The spatial extent of cyclic Li₂Cl₂ from energy bounds alone

Li₂Cl₂ is a rhombus with Li on the y axis and Cl on the z axis. It has Li–Cl = 2.19 Å and ∠ClLiCl = 108°. Ĥ is the Coulomb Hamiltonian of 10 electrons (30 more are frozen) in 8 orbitals: 2b₃g² 3b₂u² 2b₃u² 5b₁u² 2b₂g² of Hartree–Fock (RHF) in cc-pVDZ, and the span of their 3 most occupied MP2 natural virtuals. Its rounded integrals define a finite-basis problem, not the continuum one. Energies are in mEh, with totals counted from E(RHF) = −934.146 Eh. The Fock levels are 2b₃g −443 (90% on Cl), 3b₂u −440 (94% on Cl), 2b₃u −430 (91% on Cl), 5b₁u −423 (100% on Cl), 2b₂g −415 (100% on Cl), 7ag 839, 1au 858 and 1b₁g 898. Percentages are uncertified weights of orbitals on sets of like atoms and, below, of vectors in excitations i → a of the RHF determinant (only the largest are listed).

ψ is the lowest of 168 ¹Ag states (in D₂h), and A is the spatial extent, Σr² over the 10 active electrons, about the centre of nuclear charge (in a₀²). Operators are projected on these states. Enclose ⟨A⟩ in ψ from the concavity of the lowest energy of Ĥ + λA, using a sharp floor under the second level and these trial states, found anew at each λ in fixed orbitals: Ritz vectors in the Hartree–Fock determinant's Krylov spaces. Bounds are rounded outwards. Widths are taken from the printed bounds; other table entries, intermediate steps and diagnostics use unrounded values.

As exceptions, the worked example's bounds on ⟨A⟩, its δ, each λ* and ratios quoted in the text come from the printed numbers. The Ritz bound U is rounded up, and Temple's L down.

Shell by shell, RHF gives 2×15.210 (2b₃g) + 2×15.220 (3b₂u) + 2×14.995 (2b₃u) + 2×16.262 (5b₁u) + 2×15.316 (2b₂g) ≈ 154.0. A's spectrum lies between A₋ = 147.45 and A₊ = 154.01. With ψ as a trial state, the lowest ¹Ag level of Ĥ + λ(A − 154) obeys E₀(λ) ≤ E₀(0) + λ(⟨A⟩ − 154). So ⟨A⟩ is enclosed by a Ritz bound U ≥ E₀(0) and Temple's L = E − σ²/(β − E) ≤ E₀(±λ), where E and σ are a trial state's mean energy and spread. β is the second level (at λ = 0, 24% 2b₃u 2b₂g → 1au 1b₁g) rounded down, and is proved by an untimed Cholesky factorization after lifting the lowest state. λ is in mEh per a₀².

Krylov 2 (2 functions) has U = −27.506. At λ = 200, L = −30.4987 − 43.053²/(1106 + 30.4987) ≈ −32.130, so ⟨A⟩ ≥ 154 + (−32.130 + 27.506)/200 ≈ 153.976. At λ = −200, L = −25.3990 − 29.876²/(1883 + 25.3990) ≈ −25.867, so ⟨A⟩ ≤ 154 + (−27.506 + 25.867)/200 ≈ 153.992.
λ | E | σ | β | L | ⟨A⟩
−1000 | −21.749 | 32.7 | 2440 | −22.182 | ≤ 153.995
−500 | −23.347 | 28.6 | 2157 | −23.722 | ≤ 153.993
−200 | −25.399 | 29.9 | 1883 | −25.867 | ≤ 153.992
−100 | −26.362 | 31.7 | 1753 | −26.925 | ≤ 153.995
−50 | −26.909 | 32.9 | 1683 | −27.542 | ≤ 154.001
0 | −27.507 | 34.4 | 1610 | −28.228 | –
50 | −28.159 | 36.1 | 1534 | −28.993 | ≥ 153.970
100 | −28.871 | 38.1 | 1455 | −29.850 | ≥ 153.976
200 | −30.499 | 43.1 | 1106 | −32.130 | ≥ 153.976
500 | −37.670 | 67.0 | −41 | none | –
1000 | −67.486 | 166 | −1778 | none | –

Summed over excited states, the uncertified curvature −E₀″(0) is χ = 2×0.0808²/1865 (24% 2b₃g 3b₂u → 1au 1b₁g) + 2×0.0890²/2074 (28% 2b₃g 2b₂g → 7ag 1b₁g) + 2×0.0451²/2119 (23% 3b₂u² → 1b₁g²) + 2×0.0689²/2274 (29% 3b₂u² → 7ag²) + … ≈ 2.72×10⁻⁵. If the uncertainty δ = U − L(0) = 0.722 and χ stayed constant, ±λ would give a width of 2δ/λ + χλ, which is least, 0.013, at λ* = √(1.444/(2.72×10⁻⁵)) ≈ 230. Of the actual 0.016, rounding aside, about 38% comes from the errors of L, 38% from curvature and the rest from the error of U. Upper bounds E cannot replace L: doing so at λ = ±50 would claim [153.98696, 153.98805], and miss the true 153.98646.

For each trial space, trying round λ in a range set by λ*, the excitation gap and A's spread, and with the width in units of 0.0184, the distance from RHF's 154.0049 to the uncertified true 153.9865:
trial | dimension | ms each | δ | λ* | best λ tried | lower | upper | width
RHF | 1 | <0.1 | 36 | 1600 | 200, −2000 | 153.73 | A₊ | 15
Krylov 2 | 2 | 0.1 | 0.72 | 230 | ±200 | 153.976 | 153.992 | 0.87
Krylov 4 | 4 | 0.2 | 0.0049 | 19 | ±20 | 153.9859 | 153.9870 | 0.060

From Krylov 2 to Krylov 4, δ shrinks 150-fold and the width 15-fold. The RHF value, 154.00494, is first excluded by Krylov 2, and Krylov 4 proves that correlation in this space lowers ⟨A⟩ by 0.0179 to 0.0191 a₀². The largest changes of occupation from RHF are 3b₂u −0.007, 2b₂g −0.007, 7ag +0.007, 1au +0.010 and 1b₁g +0.009 (uncertified).